Moment hierarchy for the spin-1/2 Heisenberg model on a four-coordinated trigonal net, J = (0.4, −0.6, 1)

Spins 1/2 sit on an infinite four-coordinated trigonal net. Its 3D cell has twelve sites (A1 to A12), and A5(1,0,1) is A5 shifted by (1,0,1) cells. Each cell's 24 bonds form three symmetry classes:
class 1, J₁ = 0.4: A1–A3, A2–A7, A4–A5(1,0,1), A6–A9(0,0,1), A8–A10, A11–A12 (making dimers)
class 2, J₂ = −0.6: A1–A4, A1–A6, A2–A5, A2–A12(0,0,−1), A3–A5(1,1,0), A3–A9(1,0,0), A4–A7(0,−1,0), A6–A10(−1,−1,0), A7–A11(−1,0,0), A8–A9, A8–A12(0,1,−1), A10–A11 (making hexagons)
class 3, J₃ = 1: A1–A2, A3–A10, A4–A12, A5–A6(0,0,−1), A7–A8, A9–A11(−1,0,−1) (making dimers)
H = Σ J Sᵢ·Sⱼ counts each bond once, with ħ = 1. Bound the ground-state energy per site, e.

Bounds and proved ranges are rounded outwards (lower ends down, upper ends up), and a tiny safety margin can shift even round values. Gaps and percentages come from the printed numbers.

Let c₁, c₂, c₃ be the means of ⟨S·S⟩ over each class. Then e = 0.2 c₁ − 0.6 c₂ + 0.5 c₃. Adding angular momenta shows −c₂ ≥ −1/4 on a bond, c₃ ≥ −3/4 on a bond and c₁ + c₃ ≥ −1 on a two-arm star (A1, A2, A3). Multiplying by 0.6, 0.3 and 0.2 and summing gives e ≥ −0.5750.

Any state bounds e from above. These repeat a unit along the given cell vectors, perhaps with commuting or disjoint gates on top, so that interval arithmetic can evaluate them on the infinite lattice.
optimized unit | repeated by | e ≤
twelve unentangled spins | (1,0,0) (0,1,0) (0,0,1) | −0.325 + 10⁻⁶
twelve spins with 24 commuting gates exp(−iθSᶻSᶻ), one a bond, in local axes | (1,0,0) (0,1,0) (0,0,1) | −0.4084
two 12-site clusters | (1,1,−1) (1,0,0) (0,1,1) | −0.4119
two 12-site clusters joined by six 4-site gates | (1,1,−1) (1,0,0) (0,1,1) | −0.4132

The matrix ⟨P†Q⟩ over any list of operators is positive semidefinite in every state. A ground state averaged over symmetries keeps its energy, so entries can be equated under translations and 12 point operations, and many vanish or coincide by spin symmetries and time reversal. Optimizing over the remaining entries, or moments, is a semidefinite program, whose dual certificate is verified in interval arithmetic. The list is centred on A1, with 1 included, and reach is the sum of an operator's sites' distances from the centre, in bonds. For example, with A1, A3, A4 as sites 0 to 2, the matrix's real part, summed over components, includes
P \ Q | S₀ | S₁ | S₂ | iS₀×S₁ | iS₀×S₂
S₀ | 3/4 | c₁ | c₂ | −c₁ | −c₂
S₁ | c₁ | 3/4 | ⟨S₁·S₂⟩ | c₁ | 0
S₂ | c₂ | ⟨S₁·S₂⟩ | 3/4 | 0 | c₂
iS₀×S₁ | −c₁ | c₁ | 0 | 3/8 − (1/2)c₁ | (1/2)⟨S₁·S₂⟩
iS₀×S₂ | −c₂ | 0 | c₂ | (1/2)⟨S₁·S₂⟩ | 3/8 − (1/2)c₂

rung | operators added (how many) | moments | e ≥ | relative gap to −0.4132 | uncertified c₁, c₂, c₃ | seconds
1 | Sᵢ to reach 1 (5) | 9 | −0.9751 | 136% | −0.75, 0.75, −0.75 | <0.1
2 | Sᵢ to reach 3 (45) | 187 | −0.9751 | 136% | −0.75, 0.75, −0.75 | <0.1
3 | Sᵢ·Sⱼ on bonds to reach 3 (16) | 262 | −0.5506 | 33% | −0.50, 0.24, −0.61 | <0.1
4 | Sᵢ×Sⱼ on bonds to reach 3 (16) | 412 | −0.4443 | 7.5% | −0.26, 0.18, −0.56 | 0.1
5 | rank-2 SᵢSⱼ on bonds to reach 3 (16) | 412 | −0.4443 | 7.5% | −0.26, 0.18, −0.56 | 0.1
6 | products of spins two steps apart to reach 2 (54) | 943 | −0.4384 | 6.1% | −0.23, 0.17, −0.58 | 0.5
7 | three-spin products to reach 2 (24) | 1147 | −0.4380 | 6.0% | −0.23, 0.17, −0.58 | 0.9
8 | Sᵢ to reach 4 (101); Sᵢ·Sⱼ on bonds to reach 5 (52); Sᵢ×Sⱼ on bonds to reach 5 (52); rank-2 SᵢSⱼ on bonds to reach 5 (52) | 4408 | −0.4322 | 4.6% | −0.23, 0.16, −0.58 | 20
Rank 2 is the symmetric traceless part of the tensor product, and pairs two steps apart get all three products. Three-spin products live on connected triples, as Sᵢ(Sⱼ·Sₖ) and Sᵢ·(Sⱼ×Sₖ). The levels of a two-arm star require c₁ + c₃ ≥ −1, but rungs 1, 2 and 3 have −1.50, −1.50 and −1.11. Rung 4 has −0.82.

Starting from rung 7's −0.4380, each group of operators is either dropped or extended by one shell, and the extensions' gains were used to choose rung 8:
operators | e ≥ if dropped | next reach (how many) | moments | e ≥ if extended
Sᵢ | −0.4549 | 4 (101) | 2398 | −0.4337
Sᵢ·Sⱼ on bonds | −0.4380 | 5 (52) | 1817 | −0.4379
Sᵢ×Sⱼ on bonds | −0.4520 | 5 (52) | 2487 | −0.4340
rank-2 SᵢSⱼ on bonds | −0.4380 | 5 (52) | 3157 | −0.4380
products of spins two steps apart | −0.4432 | not run | – | –
three-spin products | −0.4384 | 3 (72) | 1768 | −0.4372
Dropping Sᵢ costs most, 0.0169 or 68% of that rung's gap. Of the extensions that were run, that of Sᵢ gains most, 0.0043 or 17% of that rung's gap. Adding Sᵢ·Sⱼ on bonds gained 0.4245 at first, but none of that is lost by dropping them now.

Rung 8 raises the −0.5750 worked out above to −0.4322, with a separate certificate that isn't printed. So −0.4322 ≤ e ≤ −0.4132, which is 0.0882 to 0.1072 below the unentangled state's −0.325. Quantum Monte Carlo on 768 sites at temperature 1/40 gives an uncertified −0.4219 ± 0.0001, 54% of the way from the lower bound to the upper. Minimizing and maximizing a mean under rung 7 and e ≤ −0.4132 bounds it too.
symmetry-averaged mean | rung 8, uncertified | best trial state | proved range
c₁ | −0.226 | −0.220 | −0.426 to −0.004
c₂ | 0.161 | 0.148 | 0.057 to 0.234
c₃ | −0.580 | −0.561 | −0.722 to −0.409
S·S on A1–A7 (2 steps) | 0.162 | not run | −0.022 to 0.245
S·S on A1–A12 (2 steps) | −0.176 | not run | −0.311 to −0.042
S·S on A1–A11 (3 steps) | 0.141 | not run | ≥ −0.131
S·S on A1–A8 (3 steps) | −0.158 | not run | not run
S·S on A1–A9 (4 steps) | −0.133 | not run | not run

At other values of the spin S, rung 7 and a state with commuting gates, its repeating unit and angles chosen afresh for each row, give these bounds, beside the rung's uncertified means, all divided by S²:
S | e/S² ≥ | e/S² ≤ | relative gap | c₁ | c₂ | c₃ | S·S on A1–A7
1 | −1.4833 | −1.4297 | 3.7% | −1.07 | 0.88 | −1.48 | 0.90
3/2 | −1.4136 | −1.3818 | 2.3% | −1.06 | 0.93 | −1.29 | 0.94
2 | −1.3821 | −1.3598 | 1.6% | −1.04 | 0.95 | −1.21 | 0.96
5/2 | −1.3642 | −1.3471 | 1.3% | −1.04 | 0.96 | −1.16 | 0.97
3 | −1.3526 | −1.3389 | 1.0% | −1.03 | 0.97 | −1.13 | 0.97